A two-dimensional donor in a disc with a magnetic field: local-energy bounds

In effective atomic units, H = ½(−i∇ + A)² − 1/r acts in the 2D continuum region r < 1.5, with ψ = 0 at r = 1.5. The vector potential A_φ = r describes a uniform field B = 2. States go as e^(imφ). Bound E, the lowest level with m = −2, from both sides. Levels are counted within that sector.

Bounds, including intermediate ones, are rounded outwards (lower ones down, upper ones up). Gaps and shortfalls come from the printed numbers.

Here ½(m/r + A_φ)² = 2/r² − 2 + ½r². The terms −2 + ½r² are at least −2. Removing the wall at r = 1.5 lowers every level, to the Coulomb level n = 2 + 1/2 = 5/2, so E ≥ −1²/(2·2.5²) − 2 = −2.080. A share 0.12 of the kinetic energy holds −1/r above its level n = 5/2, −0.08/0.12. The other 0.88 sees the empty cavity, whose lowest level exceeds 5.861, so E ≥ 0.88·5.861 − 0.08/0.12 − 2 ≥ 2.491. The tangent 1/r ≤ (15/32)/r² + 8/15 turns the empty cavity's Bessel order 2 into 7/4. That function's first positive zero exceeds 4.816, so E ≥ 4.816²/4.5 − 8/15 − 2 ≥ 2.620.

Put r = 1.5x and write the radial function as r² f(x). On 0 < x < 1,
  Hf = [−16x f″ − 80f′ − (48 + 144x − 81x³)f]/(72x).
The boundary condition is f(1) = 0. If f > 0 inside, E lies between the extremes of the local energy e = Hf/f (Barta). For e to stay finite, f needs f′(0) = −(3/5)f(0) (the cusp) and f″(1) = −5f′(1).

For f = a₀ + a₁x + a₂x² + a₃x³ that means 3a₀ + 5a₁ = 0, a₀ + a₁ + a₂ + a₃ = 0 and 5a₁ + 12a₂ + 21a₃ = 0, so f = 15 − 9x − 19x² + 13x³ = (1 − x)(15 + 6x − 13x²). Then e = (640 − 80x + 1029x² + 162x³ − 351x⁴)/(360 + 144x − 312x²), which is least near x = 0.10 and greatest at x = 1, so 1.73 ≤ E ≤ 175/24.

Degree 4 allows:
  f = (1 − x)(5 + 2x − 8x² + 3x³) = 5 − 3x − 10x² + 11x³ − 3x⁴,
  f′ = −3 − 20x + 33x² − 12x³,
  f″ = −20 + 66x − 36x²,
  72x·Hf = 1344x − 2784x² + 2853x³ − 1683x⁴ − 378x⁵ + 891x⁶ − 243x⁷,
  e = (448 − 480x + 471x² − 90x³ − 216x⁴ + 81x⁵)/(120 + 48x − 192x² + 72x³).
Expand both polynomials in x^j(1 − x)^(5 − j):
j | numerator | denominator | ratio
0 | 448 | 120 | 3.73
1 | 1760 | 648 | 2.72
2 | 3031 | 1200 | 2.53
3 | 2923 | 984 | 2.97
4 | 1337 | 360 | 3.71
5 | 214 | 48 | 4.46
The denominators are positive, so f has no other zero and e is a weighted mean of the ratios. Rows 2 and 5, rounded outwards, prove 2.52 ≤ E ≤ 4.46.

Degree 6 does better:
  f = (1 − x)(50 + 20x − 68x² − 29x³ + 67x⁴ − 22x⁵) = 50 − 30x − 88x² + 39x³ + 96x⁴ − 89x⁵ + 22x⁶,
  f′ = −30 − 176x + 117x² + 384x³ − 445x⁴ + 132x⁵,
  f″ = −176 + 234x + 1152x² − 1780x³ + 660x⁴,
  72x·Hf = 11136x − 4560x² − 34302x³ + 51426x⁴ − 37800x⁵ + 14919x⁶ + 4608x⁷ − 7209x⁸ + 1782x⁹,
  e = (3712 + 2192x − 9242x² + 7900x³ − 4700x⁴ + 273x⁵ + 1809x⁶ − 594x⁷)/(1200 + 480x − 1632x² − 696x³ + 1608x⁴ − 528x⁵).
Expand both polynomials in x^j(1 − x)^(7 − j):
j | numerator | denominator | ratio
0 | 3712 | 1200 | 3.093
1 | 28176 | 8880 | 3.173
2 | 81862 | 26448 | 3.095
3 | 124490 | 40344 | 3.086
4 | 108240 | 34104 | 3.174
5 | 51985 | 16200 | 3.209
6 | 12781 | 4104 | 3.114
7 | 1350 | 432 | 3.125
Rows 3 and 5, rounded outwards, prove 3.085 ≤ E ≤ 3.209. Subdivision sharpens that to 3.093 ≤ E ≤ 3.158, with e least at x = 0.

The next level in the sector is Δ ≈ 9.55 higher. Polynomials fitted to flatten e about a numerical solution's energy, checked exactly, give:
degree | lower | upper | gap/Δ | seconds
5 | 2.91 | 3.37 | 0.048 | 0.009
7 | 3.132 | 3.153 | 0.0022 | 0.01
9 | 3.14254 | 3.14303 | 5.1e-5 | 0.02
11 | 3.1427818 | 3.1427904 | 9.0e-7 | 0.02

At E ≈ 3.143 the eigenfunction's series begins 1 − 0.6x − 1.78x² + 0.915x³ + 1.36x⁴ − 0.629x⁵, and f/50 begins 1 − 0.6x − 1.76x² + 0.78x³ + 1.92x⁴ − 1.78x⁵. The printed f of degree 6 has ⟨r⟩ ≈ 0.9094, against 0.9089 for the eigenfunction (both uncertified). Its bounds are 0.0068 Δ apart, while its mean energy is only 1.3e-6 Δ above E (from unrounded values). The comparison bounds fall short of the best upper bound by 0.55 Δ (free atom), 0.068 Δ (shared kinetic energy) and 0.055 Δ (inverse-square tangent).

The sector's lowest level of H + g/r is concave in g, with slope ⟨1/r⟩. Local-energy bounds put it above 3.26145 at g = 0.1, above 3.02382 at g = −0.1 and below 3.14279 at g = 0. The two chords give 1.1866 ≤ ⟨1/r⟩ ≤ 1.1897.